A few dressed operators in place of all of T1 and T2: one C–C σ bond and three C–N π bonds of malononitrile with its C3–C4 bond stretched to 2.95 Å

Malononitrile (C₃H₂N₂, SMILES N#CCC#N, with its heavy atoms numbered from the left), with its C3–C4 bond stretched from 1.45 to 2.95 Å. Its heavy atoms lie in the xy plane. Bond lengths in Å: N1–C2, C4–N5 1.14. We keep 8 electrons in 8 delocalized RHF/6-31G* orbitals, named by their main parts, and freeze the other 26. Filled in the mean field: 1 = π(N1–C2), 2 = σ(C3–C4), 3 = πz(C4–N5), 4 = π(C4–N5). Empty: 5 = σ*(C3–C4) + π*(N1–C2), 6 = σ*(C3–C4) − π*(N1–C2), 7 = πz*(C4–N5), 8 = π*(C4–N5).

H = Σ h_pq E_pq + ½ Σ (pq|rs)(E_pq E_rs − δ_qr E_ps), where E_pq = a_p†a_q + b_p†b_q, and a and b annihilate up and down electrons. Our bounds are for this finite model, defined by these rounded integrals, with h_pq = h_qp, (pq|rs) = (qp|rs) = (rs|pq) and all others zero. Repulsion integrals under 15 were replaced by their mean field. All energies are in millihartree.
h11 = −1949, h22 = −2545, h33 = −2812, h44 = −2813, h55 = −2028, h66 = −1442, h77 = −2479, h88 = −2473, h12 = 211, h15 = 21, h16 = −35, h25 = 415, h37 = −74, h48 = −75, h56 = −90, h68 = −74
(11|11) = 439, (11|22) = 234, (11|33) = 132, (11|44) = 133, (11|55) = 293, (11|66) = 459, (11|77) = 140, (11|88) = 143, (22|22) = 435, (22|33) = 319, (22|44) = 319, (22|55) = 331, (22|66) = 227, (22|77) = 364, (22|88) = 363, (33|33) = 536, (33|44) = 492, (33|55) = 221, (33|66) = 124, (33|77) = 528, (33|88) = 487, (44|44) = 536, (44|55) = 221, (44|66) = 125, (44|77) = 489, (44|88) = 525, (55|55) = 412, (55|66) = 307, (55|77) = 244, (55|88) = 245, (66|66) = 505, (66|77) = 130, (66|88) = 134, (77|77) = 555, (77|88) = 508, (88|88) = 549
(12|12) = 63, (15|15) = 61, (16|16) = 109, (23|23) = 19, (24|24) = 20, (25|25) = 108, (26|26) = 29, (27|27) = 40, (28|28) = 40, (34|34) = 22, (37|37) = 150, (38|38) = 15, (47|47) = 15, (48|48) = 149, (56|56) = 74, (78|78) = 22
(11|12) = 81, (11|15) = 22, (11|16) = 20, (11|25) = 60, (11|37) = 20, (11|48) = 20, (11|56) = −55, (11|68) = −28, (22|12) = −64, (22|25) = −101, (22|37) = 90, (22|48) = 90, (22|56) = 32, (33|12) = −57, (33|25) = −101, (33|37) = −43, (33|48) = −38, (33|56) = 25, (33|68) = 31, (44|12) = −57, (44|25) = −101, (44|37) = −38, (44|48) = −43, (44|56) = 25, (44|68) = 34, (55|12) = −35, (55|15) = −51, (55|25) = 26, (55|26) = 25, (55|37) = 44, (55|48) = 44, (55|56) = 63, (66|12) = 91, (66|15) = 24, (66|25) = 76, (66|37) = 15, (66|48) = 15, (66|56) = −66, (66|68) = −33, (77|12) = −68, (77|15) = 16, (77|25) = −122, (77|37) = −18, (77|48) = −17, (77|56) = 30, (77|68) = 32, (88|12) = −67, (88|15) = 16, (88|25) = −121, (88|37) = −17, (88|48) = −17, (88|56) = 29, (88|68) = 35
(12|15) = 30, (12|25) = 43, (12|26) = −15, (12|37) = −21, (12|48) = −21, (12|56) = −54, (15|16) = −35, (15|25) = −27, (15|26) = −37, (15|56) = −57, (16|25) = −19, (16|26) = 39, (16|56) = 24, (23|27) = 27, (23|57) = −15, (24|28) = 27, (24|58) = −15, (25|37) = −40, (25|48) = −40, (25|68) = −16, (26|56) = 35, (27|57) = −21, (28|58) = −21, (34|78) = 19, (37|48) = 120, (38|47) = 15

Can we bound the energy E of the lowest singlet to within 3 with a few well-chosen sums of cubic operators? The variational 2-RDM (two-electron reduced density matrix) lower bound, or bootstrap, is a semidefinite program. Its unknowns are the one- and two-body moments (expectation values), and it minimizes ⟨H⟩ under conditions that the true state meets. The moments that it finds, the minimizer, need not be those of any state. They can be taken real, and averaged over spin rotations and the changes of orbitals' signs that leave H unchanged. We start with the sum rules ⟨N⟩ = 8, ⟨E_pq N⟩ = 8⟨E_pq⟩ and ⟨S²⟩ = 0, and with ⟨O†O⟩ ≥ 0 for every O that removes two electrons (the P condition), adds two (Q) or moves one (G). The three-index conditions T1 and T2 are large, so we impose them only on a few chosen operators, such as eigenvectors of their matrices at the current minimizer. Each can give a separate inequality, or a row of a small matrix, which covers their combinations too. At each step we try further conditions, shortlist them by their results, and from that list keep the cheapest that meets the target, or else the cheapest that gains at least nine tenths as much as the best.

For orbital 1, say, α1 = a1†a1, β1 = b1†b1, α1′ = 1 − α1, n1 = E11, m1 = 2 − n1, and S1 is its spin. A configuration lists the number of electrons in each orbital. The upper bound comes from a trial state, here the lowest singlet eigenvector, at −12171.19. Its main configurations, with their weights rounded down, are 22220000 80.4%, 20222000 4.9%, 21221000 3.1%, 22110011 1.8%, 22020020 1.4%, 22200002 1.4%. Numbers are computed in floating point unless they are called proved. Proved bounds are rounded outwards. Unproved energies and gains can be off by 1 in their last digit, as we round them so that they add up. Working uses the printed numbers, an expectation value given without working uses the unrounded moments, and a 0 may be a small number rounded.

Step 1. P, Q and G give −12194.20, which leaves a gap of 23.01. We show a few of the moments, rounded, in units of 10⁻³. We mostly pick ones that differ a lot from the trial state's, or that a test below depends on.
moment | meaning | trial state | minimizer
n5 | electrons in orbital 5 | 197 | 261
m1n5 | holes in π(N1–C2) times electrons in orbital 5 | 61 | 123
m1n6 | holes in π(N1–C2) times electrons in orbital 6 | 78 | 109
m2n8 | holes in σ(C3–C4) times electrons in π*(C4–N5) | 21 | 95
n6n7 | electrons in orbital 6 times electrons in πz*(C4–N5) | 3 | 68
E72² | a pair from σ(C3–C4) to πz*(C4–N5) | −42 | −183
E73E84 | electrons from πz(C4–N5) to πz*(C4–N5) and from π(C4–N5) to π*(C4–N5) | −279 | −325
Against the trial state, the minimizer changes the terms of H that move no electrons by +29.6. Among the others, it saves most on moving two electrons from πz(C4–N5) and π(C4–N5) to πz*(C4–N5) and π*(C4–N5) (−11.7), then a pair from σ(C3–C4) to πz*(C4–N5) (−5.7), then a pair from σ(C3–C4) to π*(C4–N5) (−5.3).
With K = n5 + n6 + n7 + n8 electrons excited, ⟨K(K − 1)⟩/⟨K⟩ would be 1 for double excitations alone. It is 1.17 in the trial state and 2.10 in the minimizer, whose excitations come in larger bunches.

Erdahl's T1 condition is ⟨O†O + OO†⟩ ≥ 0 for any sum O of products of three annihilators. The three-body terms cancel. T2 is like T1, but for products of a creator followed by two annihilators.
We count one eigenvector for each spin multiplet, and mark the quartets with a star. T1's lowest eigenvalues are −28, −24, −23, −20, −18, −16, −15, −14, −14, −14*. T2's lowest eigenvalues are −33, −32, −30, −30, −29, −27, −26, −25, −25, −24. The lowest eigenvector of T2 begins 0.44 b1†b5b2 + 0.34 a1†b5a2 − 0.24 a2†b2a2 + 0.23 a2†b5a1 + 0.22 a5†b5a5. These terms carry 47% of its weight, and on their own give ⟨O†O + OO†⟩ = 74, so the small terms are what makes it negative.

To find the numbered tests, we scan thousands of simple three-index inequalities at the minimizer, and pick a few that it breaks, favouring short ones with a large estimated gain.

(1) This tests a diagonal element of T1 on orbitals 1, 5 and 6, with u = a1a5a6, writing (u,v) for ⟨u†v + vu†⟩.
(u,u) = ⟨α1α5α6 + α1′α5′α6′⟩ = ⟨½ m1 − ¼ m1n5 − ¼ m1n6 + ¼ n5n6 + ⅓ S1·S5 + ⅓ S1·S6 + ⅓ S5·S6⟩ = ½(86) − ¼(123) − ¼(109) + ¼(44) + ⅓(−16) + ⅓(2) + ⅓(−10) = −12, which is impossible. The trial state gives 0.1.

T2′ extends T2 by letting each of its two squares add its own single annihilators, on any of the same orbitals, to O. Three sets in braces give the orbitals for each of O's three factors. Eigenvectors halfway to the trial state are taken at the mean of its moments and the minimizer's. Hastings's perturbative operators are [T, a_p] for empty p and [T†, a_p] for filled p, where T = ½ Σ (pi|qj) E_pi E_qj/(ε_i + ε_j − ε_p − ε_q), over filled i, j and empty p, q, has the double excitations of first-order perturbation theory, and ε is the diagonal of the Fock matrix.
A condition's cost is its number of Lagrange multipliers: one for an equation or inequality, and r(r + 1)/2 for each spin block with r rows, which makes 6304 for P, Q and G. Its gain is the rise in the bound when we add it and solve again.
To search for good orbitals for a type of condition, we estimate the gains of many choices, solve with up to three of the most promising, and list the best. Other candidates may just take the orbitals of a numbered test. In all we solve with 13 conditions, and list 12.
condition | cost | gain
lowest T1 eigenvector | 1 | 1.70
lowest T2 eigenvector | 1 | 1.97
T1 on {1}{5}{6} | 4 | 2.27
8 lowest T1 eigenvectors as separate inequalities | 8 | 3.62
8 lowest T2 eigenvectors as separate inequalities | 8 | 2.93
8 lowest T1 eigenvectors as one matrix | 36 | 4.19
8 lowest T2 eigenvectors as one matrix | 36 | 3.74
8 lowest T2 eigenvectors halfway to the trial state as one matrix | 36 | 4.99
T2 on {7,8}†{8}{3,4,8} | 65 | 0.93
16 lowest T1 eigenvectors as one matrix | 108 | 7.00
T2′ on the commutators [H, a_p] | 300 | 0.00
T2′ on the perturbative operators | 300 | 0.03
We keep the 16 lowest T1 eigenvectors as one matrix, and the gap falls to 16.01.

Step 2.
moment | meaning | trial state | minimizer
m1m4 | holes in π(N1–C2) times holes in π(C4–N5) | 4 | 44
m1n5 | holes in π(N1–C2) times electrons in orbital 5 | 61 | 96
m1n6 | holes in π(N1–C2) times electrons in orbital 6 | 78 | 103
n6n7 | electrons in orbital 6 times electrons in πz*(C4–N5) | 3 | 46
E73E84 | electrons from πz(C4–N5) to πz*(C4–N5) and from π(C4–N5) to π*(C4–N5) | −279 | −316
⟨K(K − 1)⟩/⟨K⟩ is 1.77, against 1.17 in the trial state.

T1's lowest eigenvalues are −13, −12, −10, −10, −9.9, −9.5, −9.1, −9.0, −8.6, −8.1*. T2's lowest eigenvalues are −22, −20, −19, −18, −18, −17, −16, −16, −16, −15. The lowest eigenvector of T2 begins 0.46 b7†b7b3 + 0.33 a7†a7b3 + 0.24 b1†b5b3 + 0.24 b8†b7b4 + 0.20 a1†a5b3. These terms carry 48% of its weight, and on their own give ⟨O†O + OO†⟩ = 31.

(2) This tests the amplitude for moving an electron from orbital 6 to π*(C4–N5) with the T1 operators u = a1a5a6 and v = a1a5a8.
(u,u) = ⟨α1α5α6 + α1′α5′α6′⟩ = ⟨½ m1 − ¼ m1n5 − ¼ m1n6 + ¼ n5n6 + ⅓ S1·S5 + ⅓ S1·S6 + ⅓ S5·S6⟩ = ½(78) − ¼(96) − ¼(103) + ¼(47) + ⅓(−13) + ⅓(3) + ⅓(−8) = −5, which is already impossible
(v,v) = ⟨α1α5α8 + α1′α5′α8′⟩ = ⟨½ m1 − ¼ m1n5 − ¼ m1n8 + ¼ n5n8 + ⅓ S1·S5 + ⅓ S1·S8 + ⅓ S5·S8⟩ = ½(78) − ¼(96) − ¼(37) + ¼(51) + ⅓(−13) + ⅓(4) + ⅓(−6) = 13.5
(u,v) = ⟨−a8†a6α1′ + a8†a6α5⟩ = ⟨−⅙ E86m1 + ⅙ E86n5 − ⅙ E81E16 − ⅙ E56E85⟩ = −⅙(−5) + ⅙(14) − ⅙(−2) − ⅙(−13) ≈ 5.7
For O = 5u − v, (O,O) = 25(−5) + 13.5 − 10(5.7) = −168.5, which is impossible. The trial state gives 16.7.

We solve with 11 conditions, and list 10.
condition | cost | gain
lowest T1 eigenvector | 1 | 0.41
lowest T2 eigenvector | 1 | 0.74
(2) with any coefficients | 3 | 0.88
8 lowest T1 eigenvectors as separate inequalities | 8 | 1.39
8 lowest T2 eigenvectors as separate inequalities | 8 | 1.31
8 lowest T1 eigenvectors as one matrix | 36 | 1.80
8 lowest T2 eigenvectors as one matrix | 36 | 1.48
8 lowest T2 eigenvectors halfway to the trial state as one matrix | 36 | 2.28
T1 on {1}{5,6}{1,5,8} | 51 | 0.93
8 lowest T1 eigenvectors in one matrix with those kept | 256 | 2.59
We keep the 8 lowest T1 eigenvectors in one matrix with those kept, and the gap falls to 13.42.

Step 3. The unit is now 10⁻⁴.
moment | meaning | trial state | minimizer
m1m4 | holes in π(N1–C2) times holes in π(C4–N5) | 45 | 404
m1n5 | holes in π(N1–C2) times electrons in orbital 5 | 609 | 892
m1n6 | holes in π(N1–C2) times electrons in orbital 6 | 775 | 965
n6n7 | electrons in orbital 6 times electrons in πz*(C4–N5) | 35 | 423
E73E84 | electrons from πz(C4–N5) to πz*(C4–N5) and from π(C4–N5) to π*(C4–N5) | −2787 | −3117
⟨K(K − 1)⟩/⟨K⟩ is 1.71, against 1.17 in the trial state.

T1's lowest eigenvalues are −98, −90, −88, −78, −75, −68, −68, −65, −64, −60. T2's lowest eigenvalues are −184, −181, −180, −171, −166, −163, −139, −134, −127, −126.

(3) This tests the amplitude for moving an electron from π(N1–C2) to π(C4–N5) with the T1 operators u = a1a5a6 and v = a4a5a6.
(u,u) = ⟨α1α5α6 + α1′α5′α6′⟩ = ⟨½ m1 − ¼ m1n5 − ¼ m1n6 + ¼ n5n6 + ⅓ S1·S5 + ⅓ S1·S6 + ⅓ S5·S6⟩ = ½(773) − ¼(892) − ¼(965) + ¼(457) + ⅓(−124) + ⅓(25) + ⅓(−79) ≈ −22.8, which is already impossible
(v,v) = ⟨α4α5α6 + α4′α5′α6′⟩ = ⟨½ m4 − ¼ m4n5 − ¼ m4n6 + ¼ n5n6 + ⅓ S4·S5 + ⅓ S4·S6 + ⅓ S5·S6⟩ = ½(805) − ¼(534) − ¼(306) + ¼(457) + ⅓(9) + ⅓(−13) + ⅓(−79) ≈ 279
(u,v) = ⟨−a4†a1 + a4†a1α5 + a4†a1α6⟩ = ⟨−½ E41 + ⅙ E41n5 + ⅙ E41n6 − ⅙ E51E45 − ⅙ E61E46⟩ = −½(18) + ⅙(−34) + ⅙(−31) − ⅙(8) − ⅙(29) = −26
For O = 13u + v, (O,O) = 169(−22.8) + 279 + 26(−26) ≈ −4250, which is impossible. The trial state gives 406.

We solve with 11 conditions, and list 10.
condition | cost | gain
lowest T1 eigenvector | 1 | 0.24
lowest T2 eigenvector | 1 | 0.56
(3) with any coefficients | 3 | 0.24
8 lowest T1 eigenvectors as separate inequalities | 8 | 0.52
8 lowest T2 eigenvectors as separate inequalities | 8 | 0.87
16 lowest T2 eigenvectors as separate inequalities | 16 | 0.90
8 lowest T1 eigenvectors as one matrix | 36 | 0.60
8 lowest T2 eigenvectors as one matrix | 36 | 0.92
T1 on {1}{6,8}{1,2,4,5} | 126 | 0.47
8 lowest T1 eigenvectors in one matrix with those kept | 468 | 1.23
We keep the 8 lowest T1 eigenvectors in one matrix with those kept, and the gap falls to 12.19.

Step 4. The unit is now 10⁻³.
moment | meaning | trial state | minimizer
m1m4 | holes in π(N1–C2) times holes in π(C4–N5) | 4 | 38
m1n5 | holes in π(N1–C2) times electrons in orbital 5 | 61 | 87
m1n6 | holes in π(N1–C2) times electrons in orbital 6 | 78 | 94
m3n6 | holes in πz(C4–N5) times electrons in orbital 6 | 3 | 36
E73E84 | electrons from πz(C4–N5) to πz*(C4–N5) and from π(C4–N5) to π*(C4–N5) | −279 | −311
Against the trial state, the minimizer changes the terms of H that move no electrons by +19.3. Among the others, it saves most on moving two electrons from πz(C4–N5) and π(C4–N5) to πz*(C4–N5) and π*(C4–N5) (−7.8), then a pair from π(N1–C2) to orbital 6 (−3.0), then an electron from σ(C3–C4) to orbital 5 (−2.8).
⟨K(K − 1)⟩/⟨K⟩ is 1.62, against 1.17 in the trial state.

T1's lowest eigenvalues are −6.6, −5.7, −5.6, −4.8, −4.8, −4.7*, −4.6, −4.4, −4.2, −4.2*. T2's lowest eigenvalues are −17, −17, −16, −16, −15, −15, −11, −9.5, −9.3, −9.2.

(4) This tests the amplitude for moving an electron from π(N1–C2) to σ(C3–C4) with the T1 operators u = a1a5a6 and v = a2a5a6.
(u,u) = ⟨α1α5α6 + α1′α5′α6′⟩ = ⟨½ m1 − ¼ m1n5 − ¼ m1n6 + ¼ n5n6 + ⅓ S1·S5 + ⅓ S1·S6 + ⅓ S5·S6⟩ = ½(76) − ¼(87) − ¼(94) + ¼(44) + ⅓(−11) + ⅓(3) + ⅓(−8) ≈ −1.6, which is already impossible
(v,v) = ⟨α2α5α6 + α2′α5′α6′⟩ = ⟨½ m2 − ¼ m2n5 − ¼ m2n6 + ¼ n5n6 + ⅓ S2·S5 + ⅓ S2·S6 + ⅓ S5·S6⟩ = ½(200) − ¼(320) − ¼(45) + ¼(44) + ⅓(−28) + ⅓(−8) + ⅓(−8) ≈ 5.1
(u,v) = ⟨−a2†a1 + a2†a1α5 + a2†a1α6⟩ = ⟨−½ E21 + ⅙ E21n5 + ⅙ E21n6 − ⅙ E51E25 − ⅙ E61E26⟩ = −½(21) + ⅙(63) + ⅙(−30) − ⅙(−45) − ⅙(19) ≈ −0.7
For O = 6u + v, (O,O) = 36(−1.6) + 5.1 + 12(−0.7) ≈ −61, which is impossible. The trial state gives 1.7.

We solve with 11 conditions, and list 10.
condition | cost | gain
lowest T2 eigenvector | 1 | 0.56
(4) with any coefficients | 3 | 0.19
8 lowest T1 eigenvectors as separate inequalities | 8 | 0.64
8 lowest T2 eigenvectors as separate inequalities | 8 | 0.75
8 lowest T1 eigenvectors as one matrix | 29 | 0.68
8 lowest T1 eigenvectors halfway to the trial state as one matrix | 29 | 1.06
8 lowest T2 eigenvectors as one matrix | 36 | 0.76
T2 on {7}†{1,6}{1,2,5} | 81 | 0.11
16 lowest T2 eigenvectors as one matrix | 136 | 1.17
8 lowest T1 eigenvectors in one matrix with those kept | 709 | 1.32
We keep the 8 lowest T1 eigenvectors in one matrix with those kept, and the gap falls to 10.87.

Step 5. The unit is now 10⁻⁴.
moment | meaning | trial state | minimizer
m1m3 | holes in π(N1–C2) times holes in πz(C4–N5) | 45 | 303
m1m4 | holes in π(N1–C2) times holes in π(C4–N5) | 45 | 284
m1n5 | holes in π(N1–C2) times electrons in orbital 5 | 609 | 854
m1n6 | holes in π(N1–C2) times electrons in orbital 6 | 775 | 902
E73E84 | electrons from πz(C4–N5) to πz*(C4–N5) and from π(C4–N5) to π*(C4–N5) | −2787 | −3106
⟨K(K − 1)⟩/⟨K⟩ is 1.50, against 1.17 in the trial state.

T1's lowest eigenvalues are −47, −43, −41, −39*, −36, −34, −33, −31*, −31, −29. T2's lowest eigenvalues are −130, −127, −123, −122, −114, −108, −83, −79, −76, −75.

(5) This tests the amplitude for moving an electron from σ(C3–C4) to orbital 5 with the T1 operators u = a1a2a6 and v = a1a5a6.
(u,u) = ⟨α1α2α6 + α1′α2′α6′⟩ = ⟨½ n6 + ¼ m1m2 − ¼ m1n6 − ¼ m2n6 + ⅓ S1·S2 + ⅓ S1·S6 + ⅓ S2·S6⟩ = ½(560) + ¼(467) − ¼(902) − ¼(441) + ⅓(−153) + ⅓(25) + ⅓(−93) ≈ −12.7, which is already impossible
(v,v) = ⟨α1α5α6 + α1′α5′α6′⟩ = ⟨½ m1 − ¼ m1n5 − ¼ m1n6 + ¼ n5n6 + ⅓ S1·S5 + ⅓ S1·S6 + ⅓ S5·S6⟩ = ½(741) − ¼(854) − ¼(902) + ¼(424) + ⅓(−97) + ⅓(25) + ⅓(−87) = −15.5, which is already impossible
(u,v) = ⟨−a5†a2α1′ + a5†a2α6⟩ = ⟨−⅙ E52m1 + ⅙ E52n6 − ⅙ E51E12 − ⅙ E62E56⟩ = −⅙(24) + ⅙(2) − ⅙(133) − ⅙(−75) ≈ −13.3
For O = u + v, (O,O) = −12.7 + (−15.5) + 2(−13.3) ≈ −55, which is impossible. The trial state gives 1.1.

We solve with 11 conditions, and list 10.
condition | cost | gain
lowest T1 eigenvector | 1 | 0.12
(5) alone | 1 | 0.27
8 lowest T1 eigenvectors as separate inequalities | 8 | 0.47
8 lowest T2 eigenvectors as separate inequalities | 8 | 0.73
8 lowest T1 eigenvectors as one matrix | 24 | 0.52
8 lowest T2 eigenvectors as one matrix | 36 | 0.77
8 lowest T2 eigenvectors halfway to the trial state as one matrix | 36 | 1.28
16 lowest T2 eigenvectors as one matrix | 121 | 1.02
T2 on {2,6}†{1,6}{2,5} | 172 | 0.16
8 lowest T1 eigenvectors in one matrix with those kept | 961 | 0.92
We keep the 8 lowest T2 eigenvectors halfway to the trial state as one matrix, and the gap falls to 9.59.

Step 6.
moment | meaning | trial state | minimizer
n5 | electrons in orbital 5 | 1974 | 2242
m1n5 | holes in π(N1–C2) times electrons in orbital 5 | 609 | 750
m1n6 | holes in π(N1–C2) times electrons in orbital 6 | 775 | 892
S5·S7 | spin correlation of orbital 5 and πz*(C4–N5) | −33 | −78
E73E84 | electrons from πz(C4–N5) to πz*(C4–N5) and from π(C4–N5) to π*(C4–N5) | −2787 | −3069

T1's lowest eigenvalues are −44, −44, −43*, −40, −37, −33, −32, −30, −29, −27. T2's lowest eigenvalues are −84, −77, −70, −64, −61, −60, −59, −58*, −58, −58*. The lowest eigenvector of T2 begins 0.38 a7†b7a7 + 0.29 a2†a7b2 + 0.29 a2†a3b2 − 0.23 a2†b7a2 + 0.21 a1†a7b1. These terms carry 41% of its weight, and on their own give ⟨O†O + OO†⟩ = 494.

(6) This tests the amplitude for moving an electron from σ(C3–C4) to orbital 6 with the T1 operators u = a1a5a6 and v = a1a2a5.
(u,u) = ⟨α1α5α6 + α1′α5′α6′⟩ = ⟨½ m1 − ¼ m1n5 − ¼ m1n6 + ¼ n5n6 + ⅓ S1·S5 + ⅓ S1·S6 + ⅓ S5·S6⟩ = ½(741) − ¼(750) − ¼(892) + ¼(327) + ⅓(−105) + ⅓(23) + ⅓(−94) ≈ −16.9, which is already impossible
(v,v) = ⟨α1α2α5 + α1′α2′α5′⟩ = ⟨½ n5 + ¼ m1m2 − ¼ m1n5 − ¼ m2n5 + ⅓ S1·S2 + ⅓ S1·S5 + ⅓ S2·S5⟩ = ½(2242) + ¼(480) − ¼(750) − ¼(3211) + ⅓(−146) + ⅓(−105) + ⅓(−267) ≈ 78
(u,v) = ⟨a6†a2α1′ − a6†a2α5⟩ = ⟨⅙ E62m1 − ⅙ E62n5 + ⅙ E61E12 + ⅙ E52E65⟩ = ⅙(−38) − ⅙(−147) + ⅙(−47) + ⅙(17) ≈ 13.2
For O = 6u − v, (O,O) = 36(−16.9) + 78 − 12(13.2) ≈ −689, which is impossible. The trial state gives 35.

We solve with 11 conditions, and list 10.
condition | cost | gain
lowest T1 eigenvector | 1 | 0.11
lowest T2 eigenvector | 1 | 0.27
(6) with any coefficients | 3 | 0.13
8 lowest T1 eigenvectors as separate inequalities | 8 | 0.47
8 lowest T2 eigenvectors as separate inequalities | 8 | 0.52
8 lowest T1 eigenvectors as one matrix | 29 | 0.57
8 lowest T2 eigenvectors as one matrix | 29 | 0.65
T2 on {1,5,6}†{6}{1,2} | 99 | 0.06
8 lowest T2 eigenvectors in one matrix with those kept | 121 | 0.89
8 lowest T1 eigenvectors in one matrix with those kept | 1000 | 1.12
We keep the 8 lowest T1 eigenvectors in one matrix with those kept, and the gap falls to 8.47.

We stop here, at our limit of six steps.

These six additions cost 2577, and fall short of the target. Leaving out each addition in turn would lose 0.00, 0.00, 0.00, 0.00, 1.65 and 1.12. For comparison, P, Q and G would leave 6.81 with all of T1 at a cost of 15792, or 1.54 with all of T2′ at a cost of 164856.

For the conditions that we kept, the Lagrange multipliers write H as a constant plus terms with nonnegative expectation values (a sum-of-squares certificate, too long to print). Rounding them and the trial state, checking in exact arithmetic and rounding the result outwards proves −12179.67 ≤ E ≤ −12171.18.
Evaluating the certificate in the trial state shows where the remaining gap is, rounded so as to add up: 0.81 in P, 0.44 in Q, 4.10 in G, 0.38 in step 4's addition, 0.68 in step 5's addition and 2.06 in step 6's addition. The other conditions have under 0.01 each.